Spectral gap of a quantum graph with eleven vertices and 17 wires

The wires are AB, AC, AF, BJ, CF, CH, CI, EI, EJ, GH, GJ, HK of length 1; AD, BF, DE, DG, FI of length 2. The Hamiltonian is −d²/dx², with ψ continuous and outgoing slopes that add up to zero at each vertex, so λ₁ = 0. Bound the gap λ₂. How far does it rise when two vertices are merged?

Bounds are rounded outwards (lower ones down, upper ones up). Percentages and ratios come from the printed bounds.

Cutting HK disconnects the graph, so rearrangement compares it only with an interval of the same length 22 (Nicaise): λ₂ ≥ π²/484 ≥ 0.0203.

From above, take ψ linear on each wire, with A = −5, B = −5, C = −5, D = 11, E = 3, F = −9, G = 8, H = 4, I = −5, J = 3, K = 5.

wire | ℓ | ∫ψ′² | ∫ψ | ∫ψ²
AB | 1 | 0 | −5 | 25
AC | 1 | 0 | −5 | 25
AD | 2 | 128 | 6 | 182/3
AF | 1 | 16 | −7 | 151/3
BF | 2 | 8 | −14 | 302/3
BJ | 1 | 64 | −1 | 19/3
CF | 1 | 16 | −7 | 151/3
CH | 1 | 81 | −1/2 | 7
CI | 1 | 0 | −5 | 25
DE | 2 | 32 | 14 | 326/3
DG | 2 | 9/2 | 19 | 182
EI | 1 | 64 | −1 | 19/3
EJ | 1 | 0 | 3 | 9
FI | 2 | 8 | −14 | 302/3
GH | 1 | 16 | 6 | 112/3
GJ | 1 | 25 | 11/2 | 97/3
HK | 1 | 1 | 9/2 | 61/3
all | 22 | 927/2 | −3/2 | 847

With its mean removed, λ₂ ≤ (927/2)/(847 − (−3/2)²/22) = 40788/74527 ≤ 0.5473.

On all such functions, ∫ψ′² − 0.54∫ψ² has the diagonal (2.6, 1.78, 3.28, 0.42, 1.78, 1.92, 1.78, 2.46, 1.78, 2.46, 0.82) and the off-diagonals −1.09 for ℓ = 1 and −0.68 for ℓ = 2. Of its pivots 2.60, 1.32, 2.67, 0.126, −1.90, 3.95, 0.973, 1.98, 1.23, 0.578, 0.106, one is negative, so these functions' gap exceeds 0.54. The rest of a general ψ vanishes at the vertices, adds its energy without a cross term, and costs at least π²/4. By Cauchy–Schwarz, 1/λ₂ ≤ 1/0.54 + 4/π², so λ₂ ≥ 0.4430. Dividing the wires into equal elements, the same two arguments give:

length | nodes | lower | upper | width/upper | time
1 | 16 | 0.476 | 0.501 | 5.0% | 2 ms
1/2 | 38 | 0.4803 | 0.4863 | 1.2% | 3 ms
1/4 | 82 | 0.4811 | 0.4827 | 0.33% | 8 ms
1/8 | 170 | 0.48132 | 0.48170 | 0.079% | 30 ms

On a wire of length ℓ, a solution of energy k² is fixed by its end values, which allows an exact count. The number of levels below k² is Σ⌊kℓ/π⌋ plus the number of negative Gaussian pivots of the vertex matrix with diagonal Σ cot kℓ and off-diagonals −1/sin kℓ.

Here every kℓ is below π, so only the pivots count.

k | pivots, A to K | count
0.69382 | 3.79, 1.94, 3.95, 0.114, −6.52, 3.55, 1.35, 2.92, 1.27, 0.358, 0.0010 | 1
0.69383 | 3.79, 1.94, 3.95, 0.113, −6.53, 3.55, 1.35, 2.92, 1.27, 0.356, −0.0011 | 2

The count alone gives 0.481386 ≤ λ₂ ≤ 0.481401, and its lower bound is 24 times the first one.

Merging is one constraint, so the new gap lies between λ₂ and λ₃. The same count gives λ₃ ≤ 0.6188, and is repeated for eight of the 55 pairs, starting where the trial ψ differs most.

merged | trial ψ at its vertices | new λ₂ ≥ | new λ₂ ≤ | change of midpoint
D with F | 11, −9 | 0.60565 | 0.60566 | +26%
A with G | −5, 8 | 0.54585 | 0.54586 | +13%
A with K | −5, 5 | 0.49112 | 0.49113 | +2.0%
H with I | 4, −5 | 0.49568 | 0.49569 | +3.0%
D with E | 11, 3 | 0.51983 | 0.51984 | +8.0%
G with J | 8, 3 | 0.50080 | 0.50081 | +4.0%
G with K | 8, 5 | 0.48672 | 0.48673 | +1.1%
A with C | −5, −5 | 0.48160 | 0.48161 | +0.04%

Among these, the largest rise is 26%, for D with F.